A bulk exciton with Rashba coupling in both bands

In effective atomic units, H = ½p² + 0.75(σ_xp_y − σ_yp_x) − 0.2(τ_xp_y − τ_yp_x) − 1/r describes the relative motion at zero total momentum, with Pauli matrices σ and τ for the two carriers and no exchange. Enclose E, the lowest level with J_z = L_z + (σ_z + τ_z)/2 = 0, even parity under x → −x combined with σ_xτ_x and even parity in z, in the 3D continuum.

Bounds are rounded outwards (lower ones down, upper ones up). Gaps and percentages come from the printed numbers.

The mirror parity makes the two helicities equal, so the couplings add. Without the attraction, H₀ has in this sector the lowest band ½p² − √((0.55p_y)² + (0.55p_x)²). Its minimum is at |p| = 0.55, where the energy is E₀ = −0.55²/2 = −0.15125. Below, a label (m, spin) stands for its normalized projection on the mirror sector, so that m = 0 with ↑↓ has the spinor (|↑↓⟩ + |↓↑⟩)/√2.

Absorbing the coupling into a matrix gauge field costs at most (0.9025 + 0.9025)/2, so the diamagnetic inequality gives E ≥ −0.5 − 0.9025 = −1.4025. Giving 0.32p² to the attraction puts its lowest level in this sector, n = 1, at −0.5/0.64. Then the band of H₀ − 0.32p² starts at −0.55²/0.72 = −121/288. Together, E ≥ −1.2014. From above, the trial function e^(−λr) with nℓ, m, spin = 1s, 0, ↑↓ has ⟨H⟩ = 0.5λ² − λ, and λ = 1 gives E ≤ −0.5.

To prove E ≥ ε, show that H − ε has no negative eigenvalue. For a share t of the kinetic energy, write H − ε = [t(p² + λ²)/2 − 1/r] + W. The bracket is diagonal in the Sturmians, which are Coulomb functions with the common exponent λ and ⟨1/r⟩ = 1. Its entries are tλn − 1, with n = radial nodes + ℓ + 1, so only the first few are negative. If W ≥ 0, then W ≥ WP(PWP)⁻¹PW for any projector P (Aronszajn), and with P on a few Sturmians that leaves a finite matrix. For one function φ, with w = ⟨s, Wφ⟩ on each Sturmian s, the determinant changes sign, so that one negative eigenvalue is lifted, if ⟨φ, Wφ⟩ + Σw²/(tλn − 1) < 0. Sturmians left out of a table have w = 0.

Take t = 0.57, λ = 1.3 and ε = −0.838. Then the band of H₀ − 0.285p² starts at −0.55²/0.86 = −121/344. That is at least ε + tλ²/2 = −0.35635, so W ≥ 0. For the single Sturmian φ with nℓ, m, spin = 1s, 0, ↑↓,
  Wφ = [0.559/r − 0.007 + 0.75(σ_xp_y − σ_yp_x) − 0.2(τ_xp_y − τ_yp_x)]φ.
The table has each operator's element between s and φ at λ = 1. By scaling, w is their sum with the weights −0.007/1.3 ≈ −0.0053846, 0.75 and −0.2, plus 0.559 for s = φ.
s (nℓ, m, spin) | overlap | σ_xp_y − σ_yp_x | τ_xp_y − τ_yp_x | w | tλn − 1 | w²/(tλn − 1)
1s, 0, ↑↓ | 1 | 0 | 0 | 0.55362 | −0.259 | −1.1834
2s, 0, ↑↓ | −√2/2 | 0 | 0 | 0.0038075 | 0.482 | 3.01e-5
2p, 1, ↓↓ | 0 | −1 | −1 | −0.55000 | 0.482 | 0.62759
The last column and ⟨φ, Wφ⟩ = 0.55362 add up to −0.0022 < 0. That lifts the bracket's only negative entry, so E ≥ −0.838.

A mixture φ = Σ c·s does better, at t = 0.56, λ = 1.2 and ε = −0.757. Then the band of H₀ − 0.28p² starts at −0.55²/0.88 = −0.34375. That covers ε + tλ²/2 = −0.3538. With ⟨X⟩ for ⟨s, Xφ⟩ at λ = 1.2,
  w = ⟨s, Wφ⟩ = 0.528·n·c + 0.037⟨1⟩ + 0.75⟨σ_xp_y − σ_yp_x⟩ − 0.2⟨τ_xp_y − τ_yp_x⟩.
s (nℓ, m, spin) | c | ⟨1⟩ | ⟨σ_xp_y − σ_yp_x⟩ | ⟨τ_xp_y − τ_yp_x⟩ | w | tλn − 1 | w²/(tλn − 1)
1s, 0, ↑↓ | 20 | 16.67 | −8.000 | −8.000 | 6.777 | −0.328 | −140.0
2s, 0, ↑↓ | 0 | −10.764 | 0 | 0 | −0.3983 | 0.344 | 0.46
2p, 1, ↓↓ | 8 | 13.333 | −21.394 | −21.394 | −2.825 | 0.344 | 23.20
3s, 0, ↑↓ | −1 | −2.5000 | 4.6188 | 4.6188 | 0.8638 | 1.016 | 0.73
3p, 1, ↓↓ | 0 | −6.667 | 0 | 0 | −0.2467 | 1.016 | 0.060
3d, 0, ↑↓ | 1 | 2.500 | −6.532 | −6.532 | −1.916 | 1.016 | 3.613
4s, 0, ↑↓ | 0 | 1.4434 | 0 | 0 | 0.05341 | 1.688 | 0.0017
4p, 1, ↓↓ | 0 | 0 | 2.084 | 2.084 | 1.146 | 1.688 | 0.78
4d, 0, ↑↓ | 0 | −1.0206 | 0 | 0 | −0.03776 | 1.688 | 8.4e-4
4f, 1, ↓↓ | 0 | 0 | −1.897 | −1.897 | −1.043 | 1.688 | 0.64
Here Σ cw = 110.2 and the last column sums to −110.5. Their total is negative, so E ≥ −0.757.

Now P takes all Sturmians with n ≤ N. The upper bound is Rayleigh–Ritz's in the same shells, with its own λ, and both are checked in interval arithmetic.
N | functions | λ | t | lower | upper | gap/binding | seconds, given λ
1 | 1 | 1.3 | 0.57 | −0.838 | −0.50 | 0.56 | 0.007
2 | 3 | 1.2 | 0.57 | −0.7638 | −0.734 | 0.049 | 0.008
3 | 6 | 1.2 | 0.56 | −0.75485 | −0.7514 | 0.0057 | 0.008
5 | 15 | 1.2 | 0.56 | −0.7538941 | −0.753870 | 4.0e-5 | 0.008
7 | 28 | 1.2 | 0.56 | −0.75388820 | −0.75388806 | 2.3e-7 | 0.009
The binding energy obeys 0.60263806 ≤ E₀ − E ≤ 0.60263820, and relative gaps use its lower end. The earlier lower bounds fall short of the best upper one by 108% (diamagnetic inequality), 74% (shared kinetic energy), 14% (one-function projection) and 0.52% (mixture).

Perturbation theory from −1/2 adds −0.3025 (ℓ = 1) at second order. Its total, −0.8025, is below the best lower bound by 8.1% of the binding energy.

Keeping only the lowest angular momenta, at N = 5 and the same λ, with t searched afresh:
max ℓ | its weight in ψ at N = 7 (uncertified) | lower | upper
0 | 0.7340 | −0.839 | −0.49
1 | 0.2507 | −0.7622 | −0.740
2 | 0.0137 | −0.75458 | −0.7523
3 | 0.0015 | −0.753936 | −0.75378

The best Ritz function's moments (uncertified), with the first trial's in brackets, are ⟨1/r⟩ ≈ 1.06 (1.00), ⟨r⟩ ≈ 1.40 (1.50), ⟨σ_xp_y − σ_yp_x⟩ ≈ −0.823 (0), ⟨τ_xp_y − τ_yp_x⟩ ≈ −0.823 (0) and ⟨σ·τ⟩ ≈ 1.00 (1.00).

Varying a factor on the coupling:
factor | E₀ | binding at least | at most
0.3 | −0.01361 | 0.51292 | 0.51294
0.7 | −0.07411 | 0.55901 | 0.55902
1 | −0.15125 | 0.60263 | 0.60264
1.4 | −0.2965 | 0.66274 | 0.66276

The sector's lowest level of H + g(σ_xp_y − σ_yp_x) is concave in g, and its slope is the mean ⟨σ_xp_y − σ_yp_x⟩. So the chords between lower bounds at ±g and E ≤ −0.75388806 enclose that mean.
g | lower at g | lower at −g | mean ≥ | ≤
0.2 | −0.93858580 | −0.61162755 | −0.93 | −0.71
0.02 | −0.77054813 | −0.73764769 | −0.834 | −0.812
0.002 | −0.75553541 | −0.75224518 | −0.8237 | −0.8214